Moment hierarchy for the spin-5/2 Heisenberg model on the checkerboard lattice, J = (0.5, 1)

Spins 5/2 sit on the infinite checkerboard lattice (a square lattice with both diagonals in every other square). Its 2D cell has two sites (A1, A2), and A2(1,0) is A2 shifted by (1,0) cells. Each cell's six bonds form two symmetry classes:
class 1, J₁ = 0.5: A1–A2, A1–A2(1,0), A1–A2(0,1), A1–A2(1,1) (making a connected net)
class 2, J₂ = 1: A1–A1(0,1), A2–A2(1,0) (making chains)
H = Σ J Sᵢ·Sⱼ counts each bond once, with ħ = 1. Bound the ground-state energy per site, e.

Bounds and proved ranges are rounded outwards (lower ends down, upper ends up), and a tiny safety margin can shift even round values. Gaps and percentages come from the printed numbers.

Let c₁, c₂ be the means of ⟨S·S⟩ over each class. Then e = c₁ + c₂. Adding angular momenta shows 2c₂ ≥ −15 on a two-arm star (A1, A1(0,1), A1(0,−1)) and 4c₁ + 2c₂ ≥ −35/2 on a tetrahedron (A1, A2, A1(0,−1), A2(1,0)). Multiplying by 0.25 and 0.25 and summing gives e ≥ −8.1250.

Any state bounds e from above. These repeat a unit along the given cell vectors, perhaps with commuting or disjoint gates on top, so that interval arithmetic can evaluate them on the infinite lattice.
optimized unit | repeated by | e ≤
four unentangled spins | (1,1) (1,−1) | −6.25 + 10⁻⁶
four spins with 12 commuting gates exp(−iθSᶻSᶻ), one a bond, in local axes | (1,1) (1,−1) | −6.9436
two 6-site and one 4-site cluster | (3,−2) (1,2) | −6.8699
two 6-site and one 4-site cluster joined by six 2-site gates | (2,−2) (1,3) | −7.1355

The matrix ⟨P†Q⟩ over any list of operators is positive semidefinite in every state. A ground state averaged over symmetries keeps its energy, so entries can be equated under translations and 8 point operations, and many vanish or coincide by spin symmetries and time reversal. Optimizing over the remaining entries, or moments, is a semidefinite program, whose dual certificate is verified in interval arithmetic. The list is centred on A1, with 1 included, and reach is the sum of an operator's sites' distances from the centre, in bonds. For example, with A1, A2, A1(0,1) as sites 0 to 2, the matrix's real part, summed over components, includes
P \ Q | S₀ | S₁ | S₂ | iS₀×S₁ | iS₀×S₂
S₀ | 35/4 | c₁ | c₂ | −c₁ | −c₂
S₁ | c₁ | 35/4 | ⟨S₁·S₂⟩ | c₁ | 0
S₂ | c₂ | ⟨S₁·S₂⟩ | 35/4 | 0 | c₂
iS₀×S₁ | −c₁ | c₁ | 0 | 1225/16 − c₁ − ⟨(S₀·S₁)²⟩ | (35/4)⟨S₁·S₂⟩ − Re⟨(S₀·S₁)(S₀·S₂)⟩
iS₀×S₂ | −c₂ | 0 | c₂ | (35/4)⟨S₁·S₂⟩ − Re⟨(S₀·S₁)(S₀·S₂)⟩ | 1225/16 − c₂ − ⟨(S₀·S₂)²⟩

rung | operators added (how many) | moments | e ≥ | relative gap to −7.1355 | uncertified c₁, c₂ | seconds
1 | Sᵢ to reach 1 (7) | 6 | −8.7501 | 23% | 0.00, −8.75 | <0.1
2 | Sᵢ to reach 3 (47) | 38 | −8.7501 | 23% | 0.00, −8.75 | <0.1
3 | Sᵢ·Sⱼ on bonds to reach 5 (86) | 189 | −8.7501 | 23% | 0.00, −8.75 | <0.1
4 | Sᵢ×Sⱼ on bonds to reach 5 (86) | 466 | −7.4205 | 4.0% | −0.18, −7.24 | 0.3
5 | rank-2 SᵢSⱼ on bonds to reach 5 (86) | 466 | −7.4205 | 4.0% | −0.18, −7.24 | 0.4
6 | products of spins two steps apart to reach 2 (75) | 1146 | −7.3892 | 3.6% | −0.18, −7.21 | 1
7 | three-spin products to reach 2 (60) | 1355 | −7.3700 | 3.3% | −0.17, −7.20 | 3
8 | Sᵢ to reach 4 (79); Sᵢ·Sⱼ on bonds to reach 9 (270); Sᵢ×Sⱼ on bonds to reach 6 (116); rank-2 SᵢSⱼ on bonds to reach 6 (116); products of spins two steps apart to reach 3 (207); three-spin products to reach 4 (292) | 6920 | −7.3531 | 3.0% | −0.16, −7.20 | 140
Rank 2 is the symmetric traceless part of the tensor product, and pairs two steps apart get all three products. Three-spin products live on connected triples, as Sᵢ(Sⱼ·Sₖ) and Sᵢ·(Sⱼ×Sₖ). The levels of a two-arm star require 2c₂ ≥ −15, but rungs 1, 2 and 3 have −17.50, −17.50 and −17.50. Rung 4 has −14.48.

Starting from rung 7's −7.3700, each group of operators is either dropped or extended by one shell, and the extensions' gains were used to choose rung 8:
operators | e ≥ if dropped | next reach (how many) | moments | e ≥ if extended
Sᵢ | −7.4445 | 4 (79) | 1654 | −7.3691
Sᵢ·Sⱼ on bonds | −7.3887 | 6 (116) | 1478 | −7.3699
Sᵢ×Sⱼ on bonds | −7.4643 | 6 (116) | 1599 | −7.3695
rank-2 SᵢSⱼ on bonds | −7.3700 | 6 (116) | 1722 | −7.3700
products of spins two steps apart | −7.3870 | 3 (207) | 1979 | −7.3687
three-spin products | −7.3892 | 3 (140) | 2074 | −7.3590
Dropping Sᵢ×Sⱼ on bonds costs most, 0.0943 or 40% of that rung's gap. Of the extensions that were run, that of three-spin products gains most, 0.011 or 4.7% of that rung's gap.

Rung 8 raises the −8.1250 worked out above to −7.3531, with a separate certificate that isn't printed. So −7.3531 ≤ e ≤ −7.1355, which is 0.8855 to 1.1031 below the unentangled state's −6.25. Minimizing and maximizing a mean under rung 7 and e ≤ −7.1355 bounds it too.
symmetry-averaged mean | rung 8, uncertified | best trial state | proved range
c₁ | −0.155 | −0.026 | −0.598 to 0.112 (valid, but the solve stopped short)
c₂ | −7.198 | −7.109 | −7.292 to −6.538
S·S on A1–A1(1,0) (2 steps) | −0.005 | not run | −6.070 to 5.881
S·S on A1–A1(1,1) (2 steps) | 0.010 | not run | −6.023 to 5.843
S·S on A1–A1(2,0) (3 steps) | 1.075 | not run | ≥ −6.567
S·S on A1–A2(−1,−1) (3 steps) | −0.145 | not run | −2.108 to 1.013
S·S on A1–A1(2,2) (4 steps) | 1.140 | not run | not run

At other values of J₁, rung 7 and a state with commuting gates, its repeating unit and angles chosen afresh for each row, give these bounds, beside the rung's uncertified means:
J₁ | e ≥ | e ≤ | relative gap | c₁ | c₂ | S·S on A1–A1(1,0)
−0.1 | −7.2939 | −6.9065 | 5.6% | 0.03 | −7.29 | −0.03
0.1 | −7.2941 | −6.9066 | 5.6% | −0.03 | −7.29 | −0.01
0.3 | −7.3184 | −6.9183 | 5.8% | −0.09 | −7.26 | −0.06
0.7 | −7.4579 | −6.9865 | 6.7% | −0.28 | −7.06 | −0.03
0.9 | −7.6136 | −7.0560 | 7.9% | −0.56 | −6.60 | 0.04
1.3 | −11.5196 | −11.0327 | 4.4% | −6.54 | 5.48 | 5.51